Weighted clusters for a compass-type model on the hyperkagome lattice, K = (0.6, 0.2, 1)

Spins 1/2 with Pauli matrices σ = (X, Y, Z) sit on the infinite hyperkagome lattice (corner-sharing triangles in three dimensions). Its 3D cell has six sites (A1, A2, B1 to B4), and B2(1,0,1) is B2 shifted by (1,0,1) cells. Each cell's twelve bonds form three symmetry classes:
class 1, K₁ = 0.6: x-bonds A1–B1, A1–B4; z-bonds A2–B2(1,0,1), A2–B3 (making three-site paths)
class 2, K₂ = 0.2: y-bonds A1–B2, A1–B3, A2–B1(1,0,0), A2–B4(0,−1,0) (making three-site paths)
class 3, K₃ = 1: y-bonds B1–B2(0,0,1), B1–B3, B2–B4, B3–B4(0,−1,0) (making chains)
H = Σ K σᵞᵢσᵞⱼ counts each bond once. Here γ is the bond's own axis. Bound the ground-state energy per site, e.

Bounds are rounded outwards (lower ones down, upper ones up), and a tiny safety margin can shift even round values. Gaps and percentages come from the printed numbers.

Let k₁, k₂, k₃ be the means of ⟨σᵞσᵞ⟩ over each class. Then e = 0.4 k₁ + (2/15)k₂ + (2/3)k₃. A symmetry that permutes the bonds' axes permutes X, Y and Z with them, by a rotation that includes time reversal if the permutation is odd. A site's half of its bonds splits by axis into anticommuting sums, with norms (0.6, 0.2) at A1 and (0.3, 1.1) at B1. Their squares add, so e ≥ −(1/3)√(0.6² + 0.2²) − (2/3)√(0.3² + 1.1²) ≥ −0.9710.

Any state bounds e from above. These repeat a unit along the given cell vectors, perhaps with commuting or disjoint gates on top, so that interval arithmetic can evaluate them on the infinite lattice.
optimized unit | repeated by | e ≤
six unentangled spins | (1,0,0) (0,1,0) (0,0,1) | −0.8 + 10⁻⁶
six spins with 12 commuting gates exp(−iθSᶻSᶻ), one a bond, in local axes | (1,0,0) (0,1,0) (0,0,1) | −0.8462
two 12-site clusters | (1,2,2) (1,0,0) (0,1,−1) | −0.8231
two 12-site clusters joined by six 4-site gates | (1,2,2) (1,0,0) (0,1,−1) | −0.8466

For Anderson's cluster bound, spread one cell's total couplings, 2.4 for k₁, 0.8 for k₂ and 4 for k₃, over the matching terms in a cluster, to make an operator W. Averaged over its symmetry copies, ⟨W⟩ = 6e in the ground state, so e ≥ λ/6 for its lowest eigenvalue λ. The weights can be tuned, and other terms added with weights that cancel over equivalent places, since neither changes that average. These are six of 50 clusters tried with tuned weights, each the best trade-off of bound and simplicity in its size range, except IV, picked as a weaker contrast:
I, B1 with its four neighbours: B1, A1, B3, A2(−1,0,0), B2(0,0,1)
II, B1 with its four neighbours and two further sites: B1, A1, B3, A2(−1,0,0), B2(0,0,1), B4(0,−1,0), A2
III, B1 with its four neighbours and three further sites: B1, A1, B3, A2(−1,0,0), B2(0,0,1), B4(0,−1,0), A2, B4
IV, A1 with its four neighbours and four further sites: A1, B1, B4, B2, B3, A2(−1,0,0), A2(0,1,0), B2(0,0,1), B3(0,1,0)
V, A1 with its four neighbours and six further sites: A1, B1, B4, B2, B3, A2(−1,0,0), A2(0,1,0), B2(0,0,1), B3(0,1,0), A2, A2(−1,0,−1)
VI, A1 with its four neighbours and eight further sites: A1, B1, B4, B2, B3, A2(−1,0,0), A2(0,1,0), B2(0,0,1), B3(0,1,0), A2, A2(−1,0,−1), B1(0,1,0), B4(0,0,1)

The table has certified lower bounds on e, with the number of free weights in brackets. The gap is from a row's best bound to the best trial state's energy, relative to that energy's magnitude, 0.8466.
cluster | sites | bonds by class | equal weights | tuned weights | added pair terms | added four-site terms | gap | seconds
I | 5 | 2+2+2 | −0.8756 | −0.8619 (3) | −0.8619 (9) | none free | 1.8% | 0.1
II | 7 | 3+3+3 | −0.8677 | −0.8544 (6) | −0.8544 (30) | not run | 0.92% | 0.2
III | 8 | 4+3+3 | −0.9042 | −0.8497 (7) | −0.8474 (33) | not run | 0.094% | 0.9
IV | 9 | 4+4+4 | −0.8731 | −0.8543 (3) | −0.8526 (9) | not run | 0.71% | 0.3
V | 11 | 6+4+4 | −0.8560 | −0.8475 (4) | −0.8475 (18) | not run | 0.11% | 3
VI | 13 | 6+4+6 | −0.8625 | −0.8475 (5) | −0.8474 (30) | not run | 0.094% | 68
On III, tuned weights close 95% of the gap from −0.9042 and added pair terms 4.0%. The 8 sites of III beat the 9 of IV by 0.0052.

Number the sites of III from 1 to 8. Each row's terms share its weight evenly.
for | terms | equal weight | mean in a ground state of that W | tuned weight
k₁ | 1–2 | 0.6 | −0.221 | 1.1
k₁ | 2–8 | 0.6 | −0.921 | 0.2
k₁ | 3–7 | 0.6 | −0.200 | 0.6
k₁ | 4–5 | 0.6 | −0.372 | 0.5
k₂ | 1–4 | 4/15 | −0.911 | 0
k₂ | 2–3 | 4/15 | −0.378 | 0.8
k₂ | 6–7 | 4/15 | −0.979 | 0
k₃ | 1–3 | 4/3 | −0.953 | 1.7
k₃ | 1–5 | 4/3 | −0.911 | 2.1
k₃ | 3–6 | 4/3 | −0.979 | 0.2
Equal weights let k₁ be −0.921 on 2–8 but −0.200 on the equivalent 3–7. Tuning gives these two terms the weights 0.20 and 0.60, and both means become −0.265 in a mixture of the tuned W's lowest states. With these rounded weights, interval Cholesky factorization proves W ≥ −5.0983, so e ≥ −0.8498. The table's −0.8497 comes from a separate certificate, with the weights tuned to seven decimals.

That optimum still tells apart operators that the lattice makes equivalent. Added terms equalize the set below, the best of up to four tried, using three of the 26 further free weights.
added terms | mean beforehand | weight
Y₁Y₂ | 0.964 | 0.38
Y₂Y₈ | 0.000 | −0.73
Y₃Y₇ | 0.968 | 0
Y₄Y₅ | 0.968 | 0.35
The ten earlier weights are now 1.3, 0, 0.54, 0.56, 0.38, 0.42, 0, 1.94, 2.06, 0. With this rounding, W ≥ −5.0851, so e ≥ −0.8476, a gain of 0.0022. The table's −0.8474 comes from a separate certificate, with all 33 free weights tuned to seven decimals.

The best lower bound is the table's entry for III with added pair terms, whose certificate isn't printed. So −0.8474 ≤ e ≤ −0.8466. Diagonalizing 12 sites with periods (1,1,0) (1,0,1) (0,1,1) gives an uncertified −0.8469.

Retuning cluster V, without added terms, at other values of K₁ gives these bounds, beside its uncertified means:
K₁ | e ≥ | k₁ | k₂ | k₃
0 | −0.8001 | 0.00 | −1.00 | −1.00
0.2 | −0.8052 | −0.08 | −0.99 | −0.99
0.4 | −0.8208 | −0.16 | −0.96 | −0.98
0.8 | −0.8870 | −0.35 | −0.82 | −0.89
1 | −0.9423 | −0.48 | −0.66 | −0.80
1.4 | −1.1086 | −0.74 | −0.30 | −0.56
Used as a trial state at another K₁, the original ground state has energy e + ((2/3)k₁)(K₁ − 0.6), which can't be below that row's bound. Since e ≤ −0.8466, K₁ = 0.8 gives k₁ ≥ (−0.8870 + 0.8466)/(2/15) ≥ −0.303 and K₁ = 0.4 gives k₁ ≤ (−0.8208 + 0.8466)/(−2/15) ≤ −0.193.